Saturation field of competing exchange on a modulated square lattice, J = (1, 0.5, 0.6, −1)

Spins 1/2 sit on an infinite square lattice with a periodic pattern of couplings. Its 2D cell has four sites (A, B1, B2, C), and C(1,0) is C shifted by (1,0) cells. Each cell's eight bonds form four symmetry classes:
class 1, J₁ = 1: A–B1, A–B2 (making three-site paths)
class 2, J₂ = 0.5: B1–C(1,0), B2–C(0,1) (making three-site paths)
class 3, J₃ = 0.6: A–B1(0,1), A–B2(1,0) (making three-site paths)
class 4, J₄ = −1: B1–C, B2–C (making three-site paths)
H = Σ J Sᵢ·Sⱼ − h Σ Sᶻᵢ counts each bond once, with ħ = 1. Bound h*, the least h at which the fully polarized state is a ground state.

Bounds are rounded outwards (lower ones down, upper ones up). Gaps come from the printed bounds.

Let p₁, p₂, p₃, p₄ average the singlet projector Π = 1/4 − S·S by class, and n average ν = 1/2 − Sᶻ. A cell's energy exceeds the polarized state's by −2p₁ − p₂ − 1.2 p₃ + 2p₄ + 4hn. Since 0 ≤ Πᵢⱼ ≤ νᵢ + νⱼ, and the antiferromagnetic couplings sum to 3.2 at A, 2.1 at B1 and 1 at C, h* ≤ 3.2.

Give a magnon, or one flipped spin, the amplitudes u = 11, −5, −5, −1 on A, B1, B2, C in every cell. A bond's Π is then (Δu)²/2, and by class Σ(Δu)² is 2 × 16² = 512, 2 × 4² = 32, 2 × 16² = 512 and 2 × 4² = 32. So h* ≥ (512 + 0.5 × 32 + 0.6 × 512 − 32)/(2 × 172) = 502/215 > 2.334.

This optimized state lies below the polarized one for h under its entry, by interval arithmetic.
state | h* ≥
one magnon, with Bloch phases (0°, 0°) per cell | 2.335
A search for compact bound states of two, three or four magnons found none that beats one magnon.

Spread the coefficients of −2p₁ − p₂ − 1.2 p₃ + 2p₄ + 4hn over a cluster to make an operator W, perhaps with added terms whose weights cancel over equivalent places. If W ≥ 0, then summing its symmetry copies shows that no state lies below the polarized one, so h* ≤ h. Here is one of 12 clusters tried with tuned weights, the best trade-off of bound and simplicity in its size range:
I, a class-4 bond with four of its six neighbours: B1, C, A(0,−1), B2(0,−1), A, B1(−1,0)
The table has the best h at which a search by Newton's method certified each, to 0.001, with the number of free weights in brackets.
cluster | sites | equal weights | tuned weights | added pair terms | added three-site terms | gap relative to 2.335 | seconds
I | 6 | 3.059 | 2.336 (5) | 2.336 (11) | 2.336 (17) | 0.043% | 0.4

At h = 2.34, number the sites of I from 1 to 6 and share out these weights evenly:
Π, class 1, total −2: −0.95 over 1–5; −1.05 over 3–4
Π, class 2, total −1: −1.06 over 2–4; 0.06 over 2–6
Π, class 3, total −1.2: −1.2 over 1–3
Π, class 4, total 2: 2 over 1–2
ν, A sites, total 2.34: 1.64 over 3; 0.7 over 5
ν, B sites, total 4.68: 2.6 over 1; 2.1 over 4; −0.02 over 6
ν, C sites, total 2.34: 2.34 over 2
With 1 to 6 flipped spins, W's lowest levels are 0.0024, 0.012, 0.27, 2.2, 5.7, 9.4. Interval Cholesky factorization proves W ≥ 0.0024 outside the polarized state, where it vanishes, so h* ≤ 2.34. The table's 2.336 comes from a separate certificate at that h, with the weights tuned to seven decimals.

The best upper bound is the table's entry for I with tuned weights, whose certificate isn't printed. So 2.335 ≤ h* ≤ 2.336. The two sides are only 0.001 apart.